Choosing N-representability conditions beyond P, Q and G: 8 electrons in 8 orbitals of the molecule C=C=CC(=C)N with its C2–C3 bond stretched to 1.50 Å

The molecule C₅H₇N (SMILES C=C=CC(=C)N, with its heavy atoms numbered from the left), with its C2–C3 bond stretched from 1.30 to 1.50 Å. Bond lengths in Å: C1–C2 1.29; C3–C4 1.46. We keep 8 electrons in 8 localized RHF/6-31G* orbitals, and freeze the other 36. Filled in the mean field: 1 = σ(C2–C3), 2 = σ(C3–C4), 3 = π(C1–C2), 4 = π(C2–C3). Empty: 5 = π*(C2–C3), 6 = π*(C1–C2), 7 = σ*(C2–C3), 8 = σ*(C3–C4).

H = Σ h_pq E_pq + ½ Σ (pq|rs)(E_pq E_rs − δ_qr E_ps), where E_pq = a_p†a_q + b_p†b_q, and a and b annihilate up and down electrons. Our bounds are for this finite model, defined by these rounded integrals, with h_pq = h_qp, (pq|rs) = (qp|rs) = (rs|pq) and all others zero. Repulsion integrals under 15 were replaced by their mean field. All energies are in millihartree.
h11 = −3874, h22 = −3456, h33 = −2581, h44 = −3042, h55 = −2864, h66 = −2416, h77 = −2968, h88 = −2381, h12 = −111, h13 = −2, h17 = 17, h18 = −61, h23 = −28, h24 = 1, h26 = −37, h27 = 96, h28 = −343, h34 = 1, h36 = 475, h38 = −21, h45 = 8, h57 = 1, h67 = −1, h68 = 82, h78 = 50
(11|11) = 701, (11|22) = 385, (11|33) = 357, (11|44) = 479, (11|55) = 490, (11|66) = 408, (11|77) = 658, (11|88) = 393, (22|22) = 733, (22|33) = 203, (22|44) = 384, (22|55) = 370, (22|66) = 220, (22|77) = 433, (22|88) = 665, (33|33) = 465, (33|44) = 302, (33|55) = 349, (33|66) = 474, (33|77) = 348, (33|88) = 204, (44|44) = 427, (44|55) = 435, (44|66) = 328, (44|77) = 482, (44|88) = 378, (55|55) = 477, (55|66) = 380, (55|77) = 508, (55|88) = 369, (66|66) = 511, (66|77) = 398, (66|88) = 221, (77|77) = 677, (77|88) = 442, (88|88) = 658
(13|13) = 18, (14|14) = 58, (15|15) = 27, (16|16) = 31, (17|17) = 153, (18|18) = 16, (24|24) = 25, (25|25) = 19, (27|27) = 21, (28|28) = 152, (36|36) = 136, (45|45) = 130, (47|47) = 28, (57|57) = 41, (58|58) = 17, (67|67) = 25, (78|78) = 25
(11|17) = 18, (11|27) = −32, (11|28) = 84, (11|36) = −125, (11|45) = 18, (22|17) = −92, (22|18) = 30, (22|26) = 37, (22|36) = −47, (22|38) = 19, (22|45) = −112, (33|17) = 74, (33|27) = −16, (33|28) = 22, (33|38) = −17, (33|45) = 88, (44|28) = 65, (44|36) = −77, (44|45) = −16, (55|17) = 20, (55|28) = 71, (55|36) = −86, (55|45) = 20, (66|17) = 91, (66|26) = −15, (66|27) = −18, (66|28) = 28, (66|38) = −16, (66|45) = 95, (77|27) = −23, (77|28) = 104, (77|36) = −119, (77|68) = 18, (88|17) = −97, (88|18) = 23, (88|26) = 31, (88|36) = −48, (88|38) = 19, (88|45) = −108
(13|16) = −23, (13|67) = −20, (14|57) = 44, (15|47) = 26, (16|37) = −17, (16|67) = 26, (17|28) = −37, (17|36) = −38, (17|45) = 108, (18|78) = −16, (24|25) = −21, (24|58) = −18, (25|58) = 17, (27|78) = 18, (28|45) = −36, (36|45) = −26, (37|67) = −16

How cheaply can we bound the energy E of the lowest singlet to within 0.4? The variational 2-RDM (two-electron reduced density matrix) lower bound, or bootstrap, is a semidefinite program. Its unknowns are the one- and two-body moments (expectation values), and it minimizes ⟨H⟩ under conditions that the true state meets. The moments that it finds, the minimizer, need not be those of any state. They can be taken real, and averaged over spin rotations. We start with the sum rules ⟨N⟩ = 8, ⟨E_pq N⟩ = 8⟨E_pq⟩ and ⟨S²⟩ = 0, and with ⟨O†O⟩ ≥ 0 for every O that removes two electrons (the P condition), adds two (Q) or moves one (G). At each step we try further conditions, going on to larger ones, up to a limit, if none gains much. We shortlist them by their results, and from that list keep the cheapest that meets the target, or else the cheapest that gains at least nine tenths as much as the best.

For orbital 1, say, α1 = a1†a1, β1 = b1†b1, α1′ = 1 − α1, n1 = E11, m1 = 2 − n1, S1 is its spin, and z1, s1 and d1 project on zero, single and double occupation. A configuration lists the number of electrons in each orbital. The upper bound comes from a trial state, here the lowest singlet eigenvector, at −15439.124. Its main configurations, with their weights rounded down, are 22220000 91.7%, 22020200 3.0%, 22202000 2.5%, 12211010 1.0%, 20220002 0.46%, 02220020 0.42%. Numbers are computed in floating point unless they are called proved. Proved bounds are rounded outwards. Unproved energies and gains can be off by 1 in their last digit, as we round them so that they add up. Working uses the printed numbers, an expectation value given without working uses the unrounded moments, and a 0 may be a small number rounded.

Step 1. P, Q and G give −15447.751, which leaves a gap of 8.627. We show a few of the moments, rounded, in units of 10⁻⁴. We mostly pick ones that differ a lot from the trial state's, or that a test below depends on.
moment | meaning | trial state | minimizer
d6 | π*(C1–C2) doubly occupied | 320 | 359
m1m3 | holes in σ(C2–C3) times holes in π(C1–C2) | 33 | 206
m1n6 | holes in σ(C2–C3) times electrons in π*(C1–C2) | 42 | 249
m3n5 | holes in π(C1–C2) times electrons in π*(C2–C3) | 56 | 240
m3n6 | holes in π(C1–C2) times electrons in π*(C1–C2) | 1300 | 1436
S1·S6 | spin correlation of σ(C2–C3) and π*(C1–C2) | 1 | 21
E71E54 | electrons from σ(C2–C3) to σ*(C2–C3) and from π(C2–C3) to π*(C2–C3) | −1828 | −2075
Against the trial state, the minimizer changes the terms of H that move no electrons by +10.91. Among the others, it saves most on moving two electrons from σ(C2–C3) and π(C2–C3) to π*(C2–C3) and σ*(C2–C3) (−6.37), then a pair from σ(C2–C3) to σ*(C2–C3) (−1.99).
With K = n5 + n6 + n7 + n8 electrons excited, ⟨K(K − 1)⟩/⟨K⟩ would be 1 for double excitations alone. It is 1.12 in the trial state and 1.83 in the minimizer, whose excitations come in larger bunches.

Erdahl's T1 condition is ⟨O†O + OO†⟩ ≥ 0 for any sum O of products of three annihilators. The three-body terms cancel. T2 is like T1, but for products of a creator followed by two annihilators. The negative eigenvalues of the whole T1 matrix, over spin orbitals, add up to −2889 in those units, with most weight on products of the orbitals 356 (8%), 156 (6%), 248 (6%) and 147 (5%). Those of T2 add up to −14035, led by 6†47 (2%), 4†16 (2%), 3†17 (2%) and 6†36 (2%).

To find the numbered tests, we scan thousands of simple inequalities at the minimizer, and pick a few that it breaks, favouring short ones with a large estimated gain.

(1) The spin of σ(C2–C3) can couple to π*(C1–C2) only while that holds one electron, and S1·S6 is −¾ in a singlet and ¼ in a triplet. So S1·S6 ≤ ¼ s6.
⟨¼ s6 − S1·S6⟩ = ¼(15) − 21 = −17.25, which is impossible. The trial state gives 5.9.

(2) An odd number of electrons in π(C1–C2), π*(C2–C3) and π*(C1–C2) leaves a net spin. With Y = m3 − n5 − n6 + 1 and T = S3 + S5 + S6, Y + 2Tz is odd, so its square is at least 1, and averaging over rotations gives 3Y² + 4T² ≥ 3.
⟨Y²⟩ = ⟨1 + 3 m3 − n5 − n6 + 2 z3 + 2 d5 + 2 d6 − 2 m3n5 − 2 m3n6 + 2 n5n6⟩ = 10000 + 3(729) − 742 − 733 + 2(358) + 2(293) + 2(359) − 2(240) − 2(1436) + 2(145) = 9670
⟨T²⟩ = ⟨¾ s3 + ¾ s5 + ¾ s6 + 2 S3·S5 + 2 S3·S6 + 2 S5·S6⟩ = ¾(13) + ¾(157) + ¾(15) + 2(−17) + 2(0) + 2(4) ≈ 113
⟨3Y² + 4T² − 3⟩ = 3(9670) + 4(113) − 30000 = −538, which is impossible. The trial state gives 124. Mixing in 538/662 ≈ 81% of the trial state would repair it, so alone it can close at most that much of the gap.

T2′ extends T2 by letting each of its two squares add its own single annihilators, on any of the same orbitals, to O. Braces limit O to some orbitals. Three sets in braces give the orbitals for each of O's three factors. Doublet or quartet limits O to that spin.
A condition's cost is its number of Lagrange multipliers: one for an equation or inequality, and r(r + 1)/2 for each spin block with r rows, which makes 6304 for P, Q and G. Its least eigenvalue is that of its matrix at the current minimizer, in the moments' units, with a row for each distinct product of operators. Its gain is the rise in the bound when we add it and solve again.
To search for good orbitals for a type of condition, we estimate the gains of many choices, solve with up to three of the most promising, and list the best. Other candidates may just take the orbitals of a numbered test. In all we solve with 12 conditions, and list 8.
condition | cost | least eigenvalue | gain
(2) alone | 1 | – | 0.162
(1) for every choice of orbitals | 56 | – | 0.241
(2) for every choice of orbitals | 56 | – | 0.192
T2′ on {1,6} | 81 | −27 | 0.122
quartet T1 on {1,2,4,6,7,8} | 210 | −17 | 0.304
T2 on {1,6,7}†{3,6}{1,3,6} | 345 | −38 | 1.857
quartet T2 on {1,2,4,6,7}†{1,6,7}{3,6,7} | 465 | −28 | 1.268
T1 on {6,7}{1,3,7}{1,3,5,6} | 480 | −41 | 2.229
We keep T1 on {6,7}{1,3,7}{1,3,5,6}, and the gap falls to 6.398.

Step 2.
moment | meaning | trial state | minimizer
z4 | π(C2–C3) empty | 272 | 313
m1m3 | holes in σ(C2–C3) times holes in π(C1–C2) | 33 | 168
m4n7 | holes in π(C2–C3) times electrons in σ*(C2–C3) | 143 | 288
n6n7 | electrons in π*(C1–C2) times electrons in σ*(C2–C3) | 33 | 161
E71E54 | electrons from σ(C2–C3) to σ*(C2–C3) and from π(C2–C3) to π*(C2–C3) | −1828 | −1995
⟨K(K − 1)⟩/⟨K⟩ is 1.65, against 1.12 in the trial state.

The negative eigenvalues of T1 add up to −2276, led by 347 (8%), 156 (7%), 147 (6%) and 258 (4%). Those of T2 add up to −10415, led by 7†56 (2%), 6†47 (2%), 5†47 (2%) and 4†45 (2%).

(3) An odd number of electrons in σ(C2–C3), π(C2–C3) and σ*(C2–C3) leaves a net spin. With Y = m1 + m4 − n7 − 1 and T = S1 + S4 + S7, Y + 2Tz is odd, so 3Y² + 4T² ≥ 3.
⟨Y²⟩ = ⟨1 − m1 − m4 + 3 n7 + 2 z1 + 2 z4 + 2 d7 + 2 m1m4 − 2 m1n7 − 2 m4n7⟩ = 10000 − 279 − 742 + 3(280) + 2(81) + 2(313) + 2(74) + 2(205) − 2(406) − 2(288) = 9777
⟨T²⟩ = ⟨¾ s1 + ¾ s4 + ¾ s7 + 2 S1·S4 + 2 S1·S7 + 2 S4·S7⟩ = ¾(117) + ¾(115) + ¾(133) + 2(−56) + 2(−64) + 2(49) ≈ 132
⟨3Y² + 4T² − 3⟩ = 3(9777) + 4(132) − 30000 = −141, which is impossible. The trial state gives 112. So alone it can close at most 141/253 ≈ 56% of the gap.

(4) This tests the spins and occupations of σ(C2–C3), π(C2–C3) and σ*(C2–C3) with the T1 operators u = a1a4b7 and v = a1b4a7, writing (u,v) for ⟨u†v + vu†⟩.
(u,u) = ⟨α1α4β7 + α1′α4′β7′⟩ = ⟨½ n7 + ¼ m1m4 − ¼ m1n7 − ¼ m4n7 + ⅓ S1·S4 − ⅓ S1·S7 − ⅓ S4·S7⟩ = ½(280) + ¼(205) − ¼(406) − ¼(288) + ⅓(−56) − ⅓(−64) − ⅓(49) ≈ 4.1
(v,v) = ⟨α1β4α7 + α1′β4′α7′⟩ = ⟨½ n7 + ¼ m1m4 − ¼ m1n7 − ¼ m4n7 − ⅓ S1·S4 + ⅓ S1·S7 − ⅓ S4·S7⟩ = ½(280) + ¼(205) − ¼(406) − ¼(288) − ⅓(−56) + ⅓(−64) − ⅓(49) = −1.25, which is already impossible
(u,v) = ⟨−a4†b7†b4a7⟩ = ⟨⅔ S4·S7⟩ = ⅔(49) ≈ 33
For O = u − v, (O,O) = 4.1 + (−1.25) − 2(33) ≈ −63, which is impossible. The trial state gives 13.4.

(5) W = S4·S5 − 3 S4·S7 vanishes unless π(C2–C3) has an unpaired electron. If only orbital 5 has one too, W ≥ −¾, and if only 7 has, W ≥ −¾. If both have, W is −½ in the quartet and ½ ± ½√13 in the doublets. So, rounding down, W ≥ −(11/8) s4.
⟨(11/8) s4 + S4·S5 − 3 S4·S7⟩ = (11/8)(115) + (−73) − 3(49) ≈ −62, which is impossible. The trial state gives 27. So alone it can close at most 62/89 ≈ 70% of the gap.

We can ask that a few orbitals have a positive reduced density matrix, with only the electron numbers and spins that the other orbitals can complete. Its higher moments are new unknowns, shared with any other condition on those orbitals. A density matrix has a row for each allowed state. Higher moments are chosen to make the least eigenvalue as large as possible, even where kept conditions share them.
We solve with 16 conditions, and list 11.
condition | cost | least eigenvalue | gain
(3) alone | 1 | – | 0.027
(5) alone | 1 | – | 0.031
T1 on {1}{4}{7} | 4 | −31 | 0.109
T2 on {5,7}†{7}{1,4} | 46 | −13 | 0.152
(3) for every choice of orbitals | 56 | – | 0.028
T2′ on {4,7} | 81 | −39 | 0.057
density matrix of {1,4,7} | 105 | −2.6 | 0.342
quartet T1 on {1,2,4,5,6,7} | 210 | −10 | 0.182
quartet T2 on {1,4,5,7} | 300 | −28 | 0.711
T2 on {1,6,7}†{3,6}{1,3,6} | 345 | −21 | 0.371
T1 on {1,2,5}{4,7,8}{4,7,8} | 423 | −33 | 1.205
We keep T1 on {1,2,5}{4,7,8}{4,7,8}, and the gap falls to 5.193.

Step 3.
moment | meaning | trial state | minimizer
m1n7 | holes in σ(C2–C3) times electrons in σ*(C2–C3) | 328 | 378
m2n7 | holes in σ(C3–C4) times electrons in σ*(C2–C3) | 13 | 124
m3n8 | holes in π(C1–C2) times electrons in σ*(C3–C4) | 13 | 145
m4n8 | holes in π(C2–C3) times electrons in σ*(C3–C4) | 19 | 144
E71E54 | electrons from σ(C2–C3) to σ*(C2–C3) and from π(C2–C3) to π*(C2–C3) | −1828 | −1951
⟨K(K − 1)⟩/⟨K⟩ is 1.60, against 1.12 in the trial state.

The negative eigenvalues of T1 add up to −1871, led by 156 (8%), 347 (5%), 348 (5%) and 368 (5%). Those of T2 add up to −8209, led by 7†56 (2%), 6†47 (2%), 3†36 (2%) and 5†28 (2%).

(6) This tests the amplitude for moving two electrons from π(C2–C3) and π*(C2–C3) to σ(C2–C3) and σ*(C2–C3) with the T1 operators u = a1b2a7, v = b2a4a5, w = a1a7b7 and x = b1a6a7.
(u,u) = ⟨α1β2α7 + α1′β2′α7′⟩ = ⟨½ n7 + ¼ m1m2 − ¼ m1n7 − ¼ m2n7 − ⅓ S1·S2 + ⅓ S1·S7 − ⅓ S2·S7⟩ = 2
(v,v) = ⟨β2α4α5 + β2′α4′α5′⟩ = ⟨½ n5 + ¼ m2m4 − ¼ m2n5 − ¼ m4n5 − ⅓ S2·S4 − ⅓ S2·S5 + ⅓ S4·S5⟩ = 29
(w,w) = ⟨α1α7β7 + α1′α7′β7′⟩ = ⟨½ m1 + d7 − ½ m1n7⟩ = 19
(x,x) = ⟨β1α6α7 + β1′α6′α7′⟩ = ⟨½ m1 − ¼ m1n6 − ¼ m1n7 + ¼ n6n7 − ⅓ S1·S6 − ⅓ S1·S7 + ⅓ S6·S7⟩ = 53
(u,v) = ⟨−a1†a7†a5a4⟩ = ⟨−⅙ E14E75 + ⅙ E74E15⟩ = 19
(u,w) = ⟨b7†b2α1′ − b7†b2α7⟩ = ⟨−½ E72n7 + ⅓ E72m1 − ⅙ E71E12⟩ = −11
(u,x) = ⟨−a6†b1†b2a1⟩ = ⟨⅙ E62m1 − ⅓ E61E12⟩ = 15
(v,w) = 0
(v,x) = 0
(w,x) = ⟨a1†b7†b1a6⟩ = ⟨−⅙ E76m1 + ⅓ E71E16⟩ = 0
For O = 6u − 3v + 2w − x, (O,O) = 36(2) + 9(29) + 4(19) + 53 − 36(19) + 24(−11) − 12(15) − 12(0) + 6(0) − 4(0) = −666, which is impossible. The trial state gives 408.

We solve with 26 conditions, and list 12. From a long list like this one we also drop some at random, but never the best of all.
condition | cost | least eigenvalue | gain
(6) with any coefficients | 10 | −14 | 0.120
quartet T2 on {2,6,8} | 45 | −17 | 0.109
quartet T1 on {1,2,3,6,7,8} | 210 | −15 | 0.196
T1 on {1,4}{5,7}{2,6,7} | 308 | −20 | 0.219
T2 on {3,6}†{3,6}{1,2,7} | 378 | −16 | 0.217
T1 on {2,6,8}{3,6,7}{3,6,8} | 520 | −23 | 0.225
T2′ on {2,6,8} | 606 | −17 | 0.110
T1 on {1,2,4,5,7} | 875 | −22 | 0.606
density matrix of {1,3,6,7} | 945 | −0.55 | 0.971
T2 on {1,3,6,7} | 2380 | −24 | 0.630
T1 on {1,5,7}{1,2,4,6}{1,2,4,6,8} | 2629 | −23 | 0.881
T1 on {1,2,4,5,7,8} | 2695 | −26 | 1.204
We keep T1 on {1,2,4,5,7,8}, and the gap falls to 3.989.

Step 4.
moment | meaning | trial state | minimizer
m1n6 | holes in σ(C2–C3) times electrons in π*(C1–C2) | 42 | 139
m3n8 | holes in π(C1–C2) times electrons in σ*(C3–C4) | 13 | 111
m4n5 | holes in π(C2–C3) times electrons in π*(C2–C3) | 1204 | 1254
n6n8 | electrons in π*(C1–C2) times electrons in σ*(C3–C4) | 11 | 117
E71E54 | electrons from σ(C2–C3) to σ*(C2–C3) and from π(C2–C3) to π*(C2–C3) | −1828 | −1916
Against the trial state, the minimizer changes the terms of H that move no electrons by +7.38. Among the others, it saves most on moving two electrons from σ(C2–C3) and π(C2–C3) to π*(C2–C3) and σ*(C2–C3) (−2.30), then two electrons from σ(C2–C3) and π(C1–C2) to π*(C1–C2) and σ*(C2–C3) (−1.62), then a pair from σ(C2–C3) to π*(C1–C2) (−1.10).
⟨K(K − 1)⟩/⟨K⟩ is 1.41, against 1.12 in the trial state.

The negative eigenvalues of T1 add up to −940, led by 238 (8%), 156 (7%), 356 (5%) and 167 (4%). Those of T2 add up to −4160, led by 3†36 (3%), 6†36 (3%), 6†28 (2%) and 1†36 (2%).

(7) This tests the amplitude for moving two electrons from π(C2–C3) and π*(C2–C3) to σ(C2–C3) and σ*(C2–C3) with the T1 operators u = a1a6a7, v = a4a5a6 and w = a4a5a8.
(u,u) = ⟨α1α6α7 + α1′α6′α7′⟩ = ⟨½ m1 − ¼ m1n6 − ¼ m1n7 + ¼ n6n7 + ⅓ S1·S6 + ⅓ S1·S7 + ⅓ S6·S7⟩ = 10
(v,v) = ⟨α4α5α6 + α4′α5′α6′⟩ = ⟨½ m4 − ¼ m4n5 − ¼ m4n6 + ¼ n5n6 + ⅓ S4·S5 + ⅓ S4·S6 + ⅓ S5·S6⟩ = 12
(w,w) = ⟨α4α5α8 + α4′α5′α8′⟩ = ⟨½ m4 − ¼ m4n5 − ¼ m4n8 + ¼ n5n8 + ⅓ S4·S5 + ⅓ S4·S8 + ⅓ S5·S8⟩ = 17
(u,v) = ⟨−a1†a7†a5a4⟩ = ⟨−⅙ E14E75 + ⅙ E74E15⟩ = 15
(u,w) = 0
(v,w) = ⟨−a8†a6α4′ + a8†a6α5⟩ = ⟨−⅙ E86m4 + ⅙ E86n5 − ⅙ E84E46 − ⅙ E56E85⟩ = 17
For O = 2u − 2v + w, (O,O) = 4(10) + 4(12) + 17 − 8(15) + 4(0) − 4(17) = −83, which is impossible. The trial state gives 25.7.

We solve with 12 conditions, and list 7.
condition | cost | least eigenvalue | gain
T1 on {1,4}{5,7}{6,8} | 172 | −11 | 0.053
T2 on {2,6,8}†{6,8}{2,3,6} | 681 | −16 | 0.143
density matrix of {1,3,6,7} | 945 | −0.37 | 0.819
quartet T1 | 1596 | −16 | 0.259
T1 on {5,6,7}{1,3,6,8}{1,3,4,6,8} | 2629 | −21 | 0.621
T1 on {1,2,3,4,6,7,8} | 6958 | −27 | 1.109
quartet T2 on {1,3,4,6,7,8}†{1,2,6,7,8}{2,3,5,6,7,8} | 7260 | −23 | 0.876
We keep T1 on {1,2,3,4,6,7,8}, and the gap falls to 2.880.

Step 5.
moment | meaning | trial state | minimizer
z1 | σ(C2–C3) empty | 54 | 64
m2n6 | holes in σ(C3–C4) times electrons in π*(C1–C2) | 9 | 74
n6n8 | electrons in π*(C1–C2) times electrons in σ*(C3–C4) | 11 | 72
S1·S5 | spin correlation of σ(C2–C3) and π*(C2–C3) | 27 | 35
E71E54 | electrons from σ(C2–C3) to σ*(C2–C3) and from π(C2–C3) to π*(C2–C3) | −1828 | −1919
⟨K(K − 1)⟩/⟨K⟩ is 1.29, against 1.12 in the trial state.

The negative eigenvalues of T1 add up to −238, led by 156 (12%), 347 (11%), 167 (6%) and 356 (6%). Those of T2 add up to −1598, led by 5†45 (4%), 6†36 (4%), 4†45 (3%) and 3†36 (3%).

(8) The spin of π*(C2–C3) can couple to σ(C2–C3) only while that holds one electron. So S1·S5 ≤ ¼ s1.
⟨¼ s1 − S1·S5⟩ = ¼(132) − 35 = −2, which is impossible. The trial state gives 6. So alone it can close at most 2/8 ≈ 25% of the gap.

We solve with 14 conditions, and list 10.
condition | cost | least eigenvalue | gain
(8) alone | 1 | – | 0.023
density matrix of {1,5} | 15 | −1.1 | 0.025
density matrix of {1,3,6,7} | 945 | −0.25 | 0.368
T2′ on {1,3,6,7} | 2928 | −14 | 0.186
quartet T2 on {1,3,4,5,6,7} | 4095 | −11 | 0.496
T1 on {1,5,6,7}{1,2,3,4,7}{1,5,6,7,8} | 6033 | −12 | 0.282
quartet T2 on {1,3,4,6,7,8}†{1,3,4,5,6,7}{2,3,4,5,6,7} | 8001 | −12 | 0.500
T2′ on {1,3,4,5,7} | 10455 | −12 | 0.308
all of T1 | 15792 | −15 | 0.689
T2 on {1,3,4,5,6,7,8}†{1,4,6,7}{3,4,5,6,7,8} | 45402 | −15 | 0.834
We keep T2 on {1,3,4,5,6,7,8}†{1,4,6,7}{3,4,5,6,7,8}, and the gap falls to 2.046.

Step 6.
moment | meaning | trial state | minimizer
m2m3 | holes in σ(C3–C4) times holes in π(C1–C2) | 8 | 65
m2n6 | holes in σ(C3–C4) times electrons in π*(C1–C2) | 9 | 79
n6n8 | electrons in π*(C1–C2) times electrons in σ*(C3–C4) | 11 | 75
E54² | a pair from π(C2–C3) to π*(C2–C3) | −3200 | −3254
E71E54 | electrons from σ(C2–C3) to σ*(C2–C3) and from π(C2–C3) to π*(C2–C3) | −1828 | −1902

The negative eigenvalues of T1 add up to −110, led by 238 (13%), 248 (12%), 456 (8%) and 236 (7%). Those of T2 add up to −722, led by 5†45 (4%), 2†45 (4%), 5†28 (4%) and 6†28 (4%).

condition | cost | least eigenvalue | gain
quartet T1 | 1596 | −3.7 | 0.019
quartet T2 on {1,2,3,5,6,7,8} | 10878 | −4.1 | 0.066
all of T1 | 15792 | −6.9 | 0.307
quartet T2 | 25200 | −11 | 0.207
We keep all of T1, and the gap falls to 1.739.

Step 7.
moment | meaning | trial state | minimizer
m2m3 | holes in σ(C3–C4) times holes in π(C1–C2) | 8 | 70
m2n6 | holes in σ(C3–C4) times electrons in π*(C1–C2) | 9 | 83
n6n8 | electrons in π*(C1–C2) times electrons in σ*(C3–C4) | 11 | 78
E54² | a pair from π(C2–C3) to π*(C2–C3) | −3200 | −3251
E71E54 | electrons from σ(C2–C3) to σ*(C2–C3) and from π(C2–C3) to π*(C2–C3) | −1828 | −1899
Against the trial state, the minimizer changes the terms of H that move no electrons by +3.74. Among the others, it saves most on moving two electrons from σ(C2–C3) and π(C2–C3) to π*(C2–C3) and σ*(C2–C3) (−1.45), then a pair from π(C2–C3) to π*(C2–C3) (−0.67), then two electrons from σ(C2–C3) and π(C1–C2) to π*(C1–C2) and σ*(C2–C3) (−0.44).

The negative eigenvalues of T2 add up to −377, led by 6†36 (7%), 5†45 (6%), 4†45 (4%) and 8†28 (4%).

A triangle inequality says that the probabilities of an occupation pattern on three spin orbitals and of its opposite have a nonnegative sum.
condition | cost | least eigenvalue | gain
all triangle inequalities | 1120 | 1.3 | 0.000
quartet T2 | 25200 | −2.2 | 0.103
T2′ on {1,2,3,6,7,8} | 30201 | −19 | 0.170
T2 on {1,2,3,4,5,6,7,8}†{1,2,4,5,7,8}{1,2,4,5,7,8} | 48876 | −4.9 | 0.095
We keep T2′ on {1,2,3,6,7,8}, and the gap falls to 1.569.

In one more step we solve with 3 conditions, but the one that we would keep narrows the gap by only 3%. We stop without it.

These seven additions cost 101951, and fall short of the target. Leaving out each addition in turn would lose 0.000, 0.000, 0.000, 0.000, 0.337, 0.239 and 0.170. For comparison, P, Q and G would leave 2.191 with all of T1 at a cost of 15792, or 0.265 with all of T2′ at a cost of 164856.

For the conditions that we kept, the Lagrange multipliers write H as a constant plus terms with nonnegative expectation values (a sum-of-squares certificate, too long to print). Rounding them and the trial state, checking in exact arithmetic and rounding the result outwards proves −15440.694 ≤ E ≤ −15439.123.
Evaluating the certificate in the trial state shows where the remaining gap is, rounded so as to add up: 0.085 in P, 0.061 in Q, 0.788 in G, 0.322 in T2 on {1,3,4,5,6,7,8}†{1,4,6,7}{3,4,5,6,7,8}, 0.181 in all of T1 and 0.132 in T2′ on {1,2,3,6,7,8}. The other conditions have under 0.001 each.